Superlattice of three kinds of layer, with ε₁, ε₂, ε₃, ε₄, ε₅, ε₆, ε₇ and ε₈

An infinite stack has layers of kinds A, B and C. A bracket is 1 if the layers that end at i match it, forwards or backwards, and 0 otherwise, where a dot matches any layer. The energy is the sum over i of w = ε₁[C] + ε₂[AB] + ε₃[AC] + ε₄[BC] + ε₅[ABC] + ε₆[ACB] + ε₇[B.B] + ε₈[BAC]. Bound the least energy per layer, E₀, over all sequences, for (ε₁, ε₂, ε₃, ε₄, ε₅, ε₆, ε₇, ε₈) = (−1, −3, 8, 4, −7, −4, 5, 4), (1, 1, 2, −1, −2, 1, −1, 2) and (−4, 1, −1, −3, 2, −2, 2, 1).

A sequence is a walk v → v′ on 9 states, the last two symbols, and w(x) is the cost of appending x. For any function u, u(v′) − u(v) telescopes, so E₀ ≥ min [w + u(v′) − u(v)] over all steps. Any cycle's mean cost is an upper bound, and the best u reaches the minimum mean cycle.

For (−1, −3, 8, 4, −7, −4, 5, 4), no step is cheaper than appending A to CB, so E₀ ≥ −3 − 7 = −10. Let fₖ(v) = min [w + fₖ₋₁(v′)], with f₀ = 0, be the least cost of k steps from v.

v | w(A) | w(B) | w(C) | f₁ | f₂ | f₃ | f₄
AA | 0 | −3 | 7 | −3 | −7 | −8 | −9
AB | −3 | 0 | −4 | −4 | −5 | −6 | −11
AC | 8 | 0 | −1 | −1 | −10 | −10 | −13
BA | 0 | 2 | 11 | 0 | −3 | −7 | −8
BB | −3 | 5 | 3 | −3 | −3 | −6 | −10
BC | 4 | 9 | −1 | −1 | −2 | −7 | −8
CA | 0 | 1 | 7 | 0 | −3 | −7 | −8
CB | −10 | 0 | 3 | −10 | −10 | −13 | −17
CC | 8 | 4 | −1 | −1 | −6 | −7 | −9

Cutting the walk into free pieces of k steps gives E₀ ≥ min fₖ/k = −10, −5, −13/3, −17/4. Karp's algorithm finds the cycle (AABCCB), which gives E₀ ≤ −7/3, leaving gaps of 78%, 27%, 20%, 19%. Gaps are relative to the full range of the energy per layer, from the minimum to the maximum mean cycle, 59/6. Take u = min [fₖ + (7/3)k] over k = 0 to 4. Then no excess Δ = w + u(v′) − u(v) + 7/3 is negative:

v | u | Δ(A) | Δ(B) | Δ(C)
AA | −7/3 | 7/3 | 0 | 19/3
AB | −5/3 | 1 | 10/3 | 0
AC | −16/3 | 47/3 | 0 | 16/3
BA | 0 | 0 | 8/3 | 8
BB | −2/3 | 0 | 22/3 | 6
BC | 0 | 19/3 | 11/3 | 0
CA | 0 | 0 | 5/3 | 4
CB | −23/3 | 0 | 28/3 | 13
CC | −4/3 | 35/3 | 0 | 4/3

Δ vanishes along CB → BA → AA → AB → BC → CC → CB, which repeats (AABCCB), so E₀ = (ε₁ + ε₂ + ε₄ + ε₅)/3 = −7/3. No other cycle ties. A cheapest fault, …(AABCCB) AABAABCCB (AABCCB)…, pays 1 on AB → BA. Now vary ε₄ alone. As E₀ is concave, certificates at the crossings and limits (not shown) prove the whole table.

a ground state | E₀ | range
(BC) | 2 + ε₄ | ε₄ ≤ −19/2
(ABCB) | (2ε₄ − 11)/4 | −19/2 ≤ ε₄ ≤ −13/2
(ABCCB) | (2ε₄ − 17)/5 | −13/2 ≤ ε₄ ≤ −4
(AABCCB) | (ε₄ − 11)/3 | −4 ≤ ε₄ ≤ 5
(AAB) | −2 | ε₄ ≥ 5

For (1, 1, 2, −1, −2, 1, −1, 2), no step is cheaper than appending C to AB, so E₀ ≥ 1 − 1 − 2 = −2.

v | w(A) | w(B) | w(C) | f₁ | f₂ | f₃ | f₄
AA | 0 | 1 | 3 | 0 | −1 | −3 | −4
AB | 1 | 0 | −2 | −2 | −4 | −5 | −6
AC | 2 | 0 | 1 | 0 | −1 | −2 | −3
BA | 0 | 0 | 5 | 0 | −2 | −4 | −5
BB | 1 | −1 | 0 | −1 | −2 | −3 | −4
BC | 3 | −2 | 1 | −2 | −3 | −4 | −5
CA | 0 | 3 | 3 | 0 | 0 | −1 | −3
CB | −1 | 0 | 0 | −1 | −2 | −3 | −5
CC | 2 | −1 | 1 | −1 | −2 | −3 | −4

So E₀ ≥ min fₖ/k = −2, −2, −5/3, −3/2. Karp's algorithm finds the cycle (ABCB), which gives E₀ ≤ −5/4, leaving gaps of 19%, 19%, 10%, 6.3%. Gaps are relative to the full range, 4. Take u = min [fₖ + (5/4)k] over k = 0 to 4. Then no excess Δ = w + u(v′) − u(v) + 5/4 is negative:

v | u | Δ(A) | Δ(B) | Δ(C)
AA | 0 | 5/4 | 3/4 | 17/4
AB | −3/2 | 7/2 | 11/4 | 0
AC | 0 | 13/4 | 5/4 | 9/4
BA | −1/4 | 3/2 | 0 | 13/2
BB | 0 | 2 | 1/4 | 1/2
BC | −3/4 | 5 | 0 | 3
CA | 0 | 5/4 | 11/4 | 17/4
CB | 0 | 0 | 5/4 | 1/2
CC | 0 | 13/4 | 1/4 | 9/4

Δ vanishes along CB → BA → AB → BC → CB, which repeats (ABCB), so E₀ = (ε₁ + 2ε₂ + 2ε₄ + 2ε₅ + 2ε₇)/4 = −5/4. No other cycle ties. A cheapest fault, …(ABCB) CB (ABCB)…, pays 1/2 on CB → BC. Now vary ε₇ alone.

a ground state | E₀ | range
(B) | ε₇ | ε₇ ≤ −3/2
(ABCB) | (2ε₇ − 3)/4 | −3/2 ≤ ε₇ ≤ 1/2
(AABCB) | (ε₇ − 3)/5 | 1/2 ≤ ε₇ ≤ 4/3
(AABCCB) | −1/3 | ε₇ ≥ 4/3

For (−4, 1, −1, −3, 2, −2, 2, 1), no step is cheaper than appending C to BB, so E₀ ≥ −4 − 3 = −7.

v | w(A) | w(B) | w(C) | f₁ | f₂ | f₃ | f₄
AA | 0 | 1 | −5 | −5 | −10 | −17 | −21
AB | 1 | 0 | −5 | −5 | −9 | −13 | −19
AC | −1 | −5 | −4 | −5 | −12 | −16 | −20
BA | 0 | 3 | −4 | −4 | −9 | −16 | −20
BB | 1 | 2 | −7 | −7 | −11 | −15 | −21
BC | −3 | −1 | −4 | −4 | −8 | −14 | −20
CA | 0 | 2 | −5 | −5 | −10 | −17 | −21
CB | 3 | 0 | −7 | −7 | −11 | −15 | −21
CC | −1 | −3 | −4 | −4 | −10 | −14 | −18

So E₀ ≥ min fₖ/k = −7, −6, −17/3, −21/4. Karp's algorithm finds the cycle (ACBC), which gives E₀ ≤ −5, leaving gaps of 29%, 14%, 9.5%, 3.6%. Gaps are relative to the full range, 7. Take u = min [fₖ + 5k] over k = 0 to 4. Then no excess Δ = w + u(v′) − u(v) + 5 is negative:

v | u | Δ(A) | Δ(B) | Δ(C)
AA | −2 | 5 | 8 | 0
AB | 0 | 5 | 3 | 0
AC | −2 | 4 | 0 | 3
BA | −1 | 4 | 9 | 0
BB | −2 | 7 | 7 | 0
BC | 0 | 0 | 2 | 1
CA | −2 | 5 | 9 | 0
CB | −2 | 9 | 5 | 0
CC | 0 | 2 | 0 | 1

Δ vanishes along BC → CA → AC → CB → BC, which repeats (ACBC), so E₀ = (ε₁ + ε₃ + ε₄ + ε₆)/2 = −5. No other cycle ties. A cheapest fault, …(ACBC) CBC (ACBC)…, pays 1 on BC → CC. Now vary ε₃ alone.

a ground state | E₀ | range
(AC) | ε₃ − 2 | ε₃ ≤ −5
(ACBC) | (ε₃ − 9)/2 | −5 ≤ ε₃ ≤ −1/3
(BCC) | −14/3 | ε₃ ≥ −1/3